Three-spin clusters in a Heisenberg magnet on a pentagon

Site i has spin sᵢ and spin vector Sᵢ (ħ = 1). Enclose the lowest eigenvalue E₀ of
  (a) H = 2S₁·S₂ + S₁·S₅ + 4S₂·S₃ + 2S₃·S₄ + S₄·S₅, with all spins 1/2
  (b) H = 2S₁·S₂ + 2S₁·S₅ + 2S₂·S₃ + 2S₃·S₄ + S₄·S₅, with all spins 1/2
  (c) H = 4S₁·S₂ + 3S₁·S₅ + 3S₂·S₃ + 4S₃·S₄ + 3S₄·S₅, with all spins 1/2

Bounds are rounded outwards (lower ones down, upper ones up). Percentages come from the rounded numbers as printed.

(a) Giving each term its own lowest eigenvalue, E₀ ≥ −15/2. On the doublets of three spins ½, the swaps 2Sᵢ·Sⱼ + ½ act as reflections in mirrors 60° apart. So a cluster with couplings u, v, w has the levels −(u + v + w)/4 ± R/2, with R² = u² + v² + w² − uv − uw − vw, and a quartet at (u + v + w)/4. Split H into these parts:
  2S₁·S₂ + 2S₂·S₃ has R² = 4 + 4 − 4 = 4, minimum −2
  S₁·S₅ + S₄·S₅ has R² = 1 + 1 − 1 = 1, minimum −1
  2S₂·S₃ + 2S₃·S₄ has R² = 4, minimum −2
The shared terms add up: 2 + 2 = 4 for S₂·S₃. So E₀ ≥ −5.

For an upper bound, take 3a + 2b − c, where a = (1,5)(2,3), b = (2,3)(4,5), c = (1,4)(2,5) are products of singlets (↑↓ − ↓↑)/√2, with the free spin up. Between two of them, Sᵢ·Sⱼ is −3/4 or 3/4 times the overlap if their bonds link i to j in an odd or even number of steps, and otherwise 0. So
  ⟨a|H|a⟩ = (3/4)(−1 − 4) = −15/4
  ⟨a|b⟩ = 1/2, ⟨a|H|b⟩ = (3/8)(−1 − 4 − 1) = −9/4
  ⟨a|c⟩ = 1/4, ⟨a|H|c⟩ = (3/16)(2 − 1 − 4 + 2 + 1) = 0
  ⟨b|H|b⟩ = (3/4)(−4 − 1) = −15/4
  ⟨b|c⟩ = −1/4, ⟨b|H|c⟩ = (−3/16)(−2 + 1 − 4 − 2 − 1) = 3/2
  ⟨c|H|c⟩ = (3/4)(0) = 0
and ⟨H⟩ = [9·(−15/4) + 12·(−9/4) + 4·(−15/4) − 4·(3/2)]/[9 + 12·(1/2) − 6·(1/4) + 4 − 4·(−1/4) + 1] = −109/26 ≤ −4.1923.

Hence −5 ≤ E₀ ≤ −4.1923, a gap of 19% of the trial energy's depth below the spectrum's mean (at 0). Numerically (uncertified) E₀ ≈ −4.1926, so the lower bound has over 99% of the slack.

(b) Term by term, E₀ ≥ −27/4. Split H into these parts:
  (1/2)S₁·S₂ + (1/2)S₂·S₃ has R² = 1/4 + 1/4 − 1/4 = 1/4, minimum −1/2
  (3/2)S₁·S₂ + (3/2)S₁·S₅ has R² = 9/4 + 9/4 − 9/4 = 9/4, minimum −3/2
  (1/2)S₁·S₅ + (1/2)S₄·S₅ has R² = 1/4, minimum −1/2
  (3/2)S₂·S₃ + (3/2)S₃·S₄ has R² = 9/4, minimum −3/2
  (1/2)S₃·S₄ + (1/2)S₄·S₅ has R² = 1/4, minimum −1/2
Here 1/2 + 3/2 = 2 for S₁·S₂, S₂·S₃; 3/2 + 1/2 = 2 for S₁·S₅, S₃·S₄; 1/2 + 1/2 = 1 for S₄·S₅. So E₀ ≥ −9/2 = −4.5.

For an upper bound, take a + b − c, where a = (1,2)(3,4), b = (1,5)(3,4), c = (1,5)(2,3). So
  ⟨a|H|a⟩ = (3/4)(−2 − 2) = −3
  ⟨a|b⟩ = 1/2, ⟨a|H|b⟩ = (3/8)(−2 − 2 − 2) = −9/4
  ⟨a|c⟩ = −1/4, ⟨a|H|c⟩ = (−3/16)(−2 − 2 − 2 − 2 + 1) = 21/16
  ⟨b|H|b⟩ = (3/4)(−2 − 2) = −3
  ⟨b|c⟩ = −1/2, ⟨b|H|c⟩ = (−3/8)(−2 − 2 − 2) = 9/4
  ⟨c|H|c⟩ = (3/4)(−2 − 2) = −3
and ⟨H⟩ = [−3 + 2·(−9/4) − 2·(21/16) − 3 − 2·(9/4) − 3]/[1 + 2·(1/2) − 2·(−1/4) + 1 − 2·(−1/2) + 1] = −15/4 = −3.75.

Hence −4.5 ≤ E₀ ≤ −3.75, a gap of 20% of the trial energy's depth below the spectrum's mean (at 0). Numerically E₀ ≈ −3.7500, so the lower bound has all of the slack.

(c) Term by term, E₀ ≥ −51/4. Split H into these parts:
  (3/2)S₁·S₂ + (3/2)S₂·S₃ has R² = 9/4, minimum −3/2
  (5/2)S₁·S₂ + (5/2)S₁·S₅ has R² = 25/4 + 25/4 − 25/4 = 25/4, minimum −5/2
  (1/2)S₁·S₅ + (1/2)S₄·S₅ has R² = 1/4, minimum −1/2
  (3/2)S₂·S₃ + (3/2)S₃·S₄ has R² = 9/4, minimum −3/2
  (5/2)S₃·S₄ + (5/2)S₄·S₅ has R² = 25/4, minimum −5/2
Here 3/2 + 5/2 = 4 for S₁·S₂, S₃·S₄; 3/2 + 3/2 = 3 for S₂·S₃; 5/2 + 1/2 = 3 for S₁·S₅; 1/2 + 5/2 = 3 for S₄·S₅. So E₀ ≥ −17/2 = −8.5.

For an upper bound, take 3a − 3b + c, where a = (1,2)(3,4), b = (1,2)(4,5), c = (1,4)(3,5). So
  ⟨a|H|a⟩ = (3/4)(−4 − 4) = −6
  ⟨a|b⟩ = −1/2, ⟨a|H|b⟩ = (−3/8)(−4 − 4 − 3) = 33/8
  ⟨a|c⟩ = 1/4, ⟨a|H|c⟩ = (3/16)(−4 − 3 − 3 − 4 + 3) = −33/16
  ⟨b|H|b⟩ = (3/4)(−4 − 3) = −21/4
  ⟨b|c⟩ = 1/4, ⟨b|H|c⟩ = (3/16)(−4 + 3 + 3 + 4 − 3) = 9/16
  ⟨c|H|c⟩ = (3/4)(0) = 0
and ⟨H⟩ = [9·(−6) − 18·(33/8) + 6·(−33/16) + 9·(−21/4) − 6·(9/16)]/[9 − 18·(−1/2) + 6·(1/4) + 9 − 6·(1/4) + 1] = −765/112 ≤ −6.8303.

Hence −8.5 ≤ E₀ ≤ −6.8303, a gap of 24% of the trial energy's depth below the spectrum's mean (at 0). Numerically E₀ ≈ −6.9083, so the lower bound has 95% of the slack.